Contact forces on a line: energy bounds for AAAAABB with masses 1 : 4

Particles on a continuous line, at zero total momentum, have H = Σpᵢ²/2mᵢ − Σgᵢⱼ δ(xᵢ − xⱼ), with ħ = 1, masses m_A = 1 and m_B = 4, and couplings g_AA = 0, g_AB = 2 and g_BB = 1. Like particles are bosons. Bound the bottom E of the spectrum of AAAAABB, and test its stability.

Bounds given as decimals are rounded outwards (lower ones down, upper ones up), and decimal values of ε down. Percentages come from the printed numbers.

Pairs. If the kinetic energy is shared out as Σaᵢⱼpᵢⱼ², with pᵢⱼ conjugate to xᵢ − xⱼ, each attractive pair contributes at least −g²/4a. With μ the reduced mass, the naive a = 1/(12μ) drops the pairs' overall motion, and Hall and Post's a = (mᵢ + mⱼ)/(2μΣm) does not. Their optimized version also mixes spectators' momenta into each pᵢⱼ (particles are numbered alphabetically). Percentages are gaps to the best upper bound, relative to its size.
The attractive pairs AB and BB get a = (5/48, 1/24) and E ≥ 10 × (−48/5) − 6 = −102 (278%), or a = (25/104, 2/13) and E ≥ 10 × (−104/25) − 13/8 = −1729/40 (60%). With p₁₆ = (p₁ − p₆)/2 − (45/128)(p₂ + p₃ + p₄ + p₅) − (19/64)p₇ and p₆₇ = (p₆ − p₇)/2, the shares can be a = (0.34449, 0.10786), rounded down, and E ≥ −31.35 (16%).

Orderings. Cut space into the orderings of the particles, and split each contact's g into shares y and y′ for the two orderings that meet there. In one ordering, give the particles numbers u that step up by y from left to right. Completing the squares |∂ᵢΨ + 2mᵢuᵢΨ|², with Σmu shifted to 0, absorbs those shares and leaves the energy ε = −2[Σmu² − (Σmu)²/Σm], so E ≥ min ε. One choice is y = g/2. Another is Barta's, 2mᵢuᵢ = −∂ᵢ ln ψ for ψ = exp(−Σκᵢⱼ|xᵢ − xⱼ|) with κ = μg, and then ε is ψ's local energy. Mirror images are counted together.
Here κ = 0 (AA), 8/5 (AB) and 2 (BB).
ordering | ε for y = g/2 | 2mu from ψ | its ε
AAAAABB | −138/13 | −16/5, −16/5, −16/5, −16/5, −16/5, 6, 10 | −213/5
AAAABAB | −496/13 | −16/5, −16/5, −16/5, −16/5, 14/5, 0, 10 | −849/25
AAAABBA | −188/13 | −16/5, −16/5, −16/5, −16/5, 14/5, 34/5, 16/5 | −809/25
AAABAAB | −448/13 | −16/5, −16/5, −16/5, −2/5, 0, 0, 10 | −697/25
AAABABA | −592/13 | −16/5, −16/5, −16/5, −2/5, 0, 34/5, 16/5 | −657/25
AAABBAA | −213/13 | −16/5, −16/5, −16/5, −2/5, 18/5, 16/5, 16/5 | −681/25
AABAAAB | −384/13 | −16/5, −16/5, −18/5, 0, 0, 0, 10 | −609/25
AABAABA | −512/13 | −16/5, −16/5, −18/5, 0, 0, 34/5, 16/5 | −569/25
AABABAA | −48 | −16/5, −16/5, −18/5, 0, 18/5, 16/5, 16/5 | −593/25
ABAAAAB | −304/13 | −16/5, −34/5, 0, 0, 0, 0, 10 | −117/5
ABAAABA | −32 | −16/5, −34/5, 0, 0, 0, 34/5, 16/5 | −109/5
BAAAAAB | −16 | −10, 0, 0, 0, 0, 0, 10 | −25
Halving is limited by AABABAA, where u = (0, 0, 1, 2, 3, 4, 4) and E ≥ −2[76 − 26²/13] = −48 (78%). Barta's choice is limited by AAAAABB, and gives E ≥ −213/5 (58%).

Best shares. Maximizing min ε, with y + y′ ≥ g at each contact, is a convex problem, whose solution is rounded here. The last column compares its multipliers with the orderings' probabilities in the best one-term trial state shown below, each rounded so that they add up to 1.
ordering | y | ε | probability
AAAAABB | 0, 0, 0, 0, 1.812, 0.5 | −27.17 | 0.043 / 0.024
AAAABAB | 0, 0, 0, 1.478, 0.188, 0.923 | −27.17 | 0.054 / 0.038
AAAABBA | 0, 0, 0, 1.642, 0.5, 1.077 | −27.17 | 0.144 / 0.118
AAABAAB | 0, 0, 1.192, 0.522, 0, 1.048 | −27.18 | 0.053 / 0.048
AAABABA | 0, 0, 1.315, 0.358, 0.728, 0.952 | −27.18 | 0.149 / 0.151
AAABBAA | 0, 0, 1.461, 0.5, 1.272, 0 | −27.16 | 0.235 / 0.236
AABAAAB | 0, 0.935, 0.808, 0, 0, 1.146 | −27.19 | 0.041 / 0.046
AABAABA | 0, 1.03, 0.685, 0, 0.861, 0.854 | −27.18 | 0.120 / 0.145
AABABAA | 0, 1.139, 0.539, 0.539, 1.139, 0 | −27.18 | 0.099 / 0.113
ABAAAAB | 0.697, 1.065, 0, 0, 0, 1.228 | −27.16 | 0.023 / 0.030
ABAAABA | 0.772, 0.97, 0, 0, 0.97, 0.772 | −27.20 | 0.035 / 0.046
BAAAAAB | 1.303, 0, 0, 0, 0, 1.303 | −27.17 | 0.004 / 0.005
So E ≥ −27.20, and with six decimals in y, E ≥ −27.17 (0.67%, 0.1 s).

Upper bounds. The state exp(−Σ c × gap between neighbours) is continuous if each rate c depends only on the two groups that the gap separates, and an ordering then has weight Π1/c, as does its mirror image.
Barta's ψ has c = 16/5 (A|AAAABB), 10 (B|AAAAAB), 32/5 (AA|AAABB), 10 (AB|AAAAB), 16 (BB|AAAAA), 48/5 (AAA|AABB), 10 (AAB|AAAB) and 64/5 (ABB|AAAA), and the weighted mean of its ε gives E ≤ −26.78. A sum of six such terms gives −26.99 (11 s).

Result. The same method bounds the fragments, whose energies are the break-up thresholds. For the whole cluster, −27.17 ≤ E ≤ −26.99. The thresholds obey E(AAAABB) ≥ −21.64, E(AAABB) + E(AA) ≥ −16.21, E(AABB) + E(AAA) ≥ −10.93 and E(AAAAAB) ≥ −8.27, and the rest are no lower than the last, so AAAAABB is stable by at least 5.3.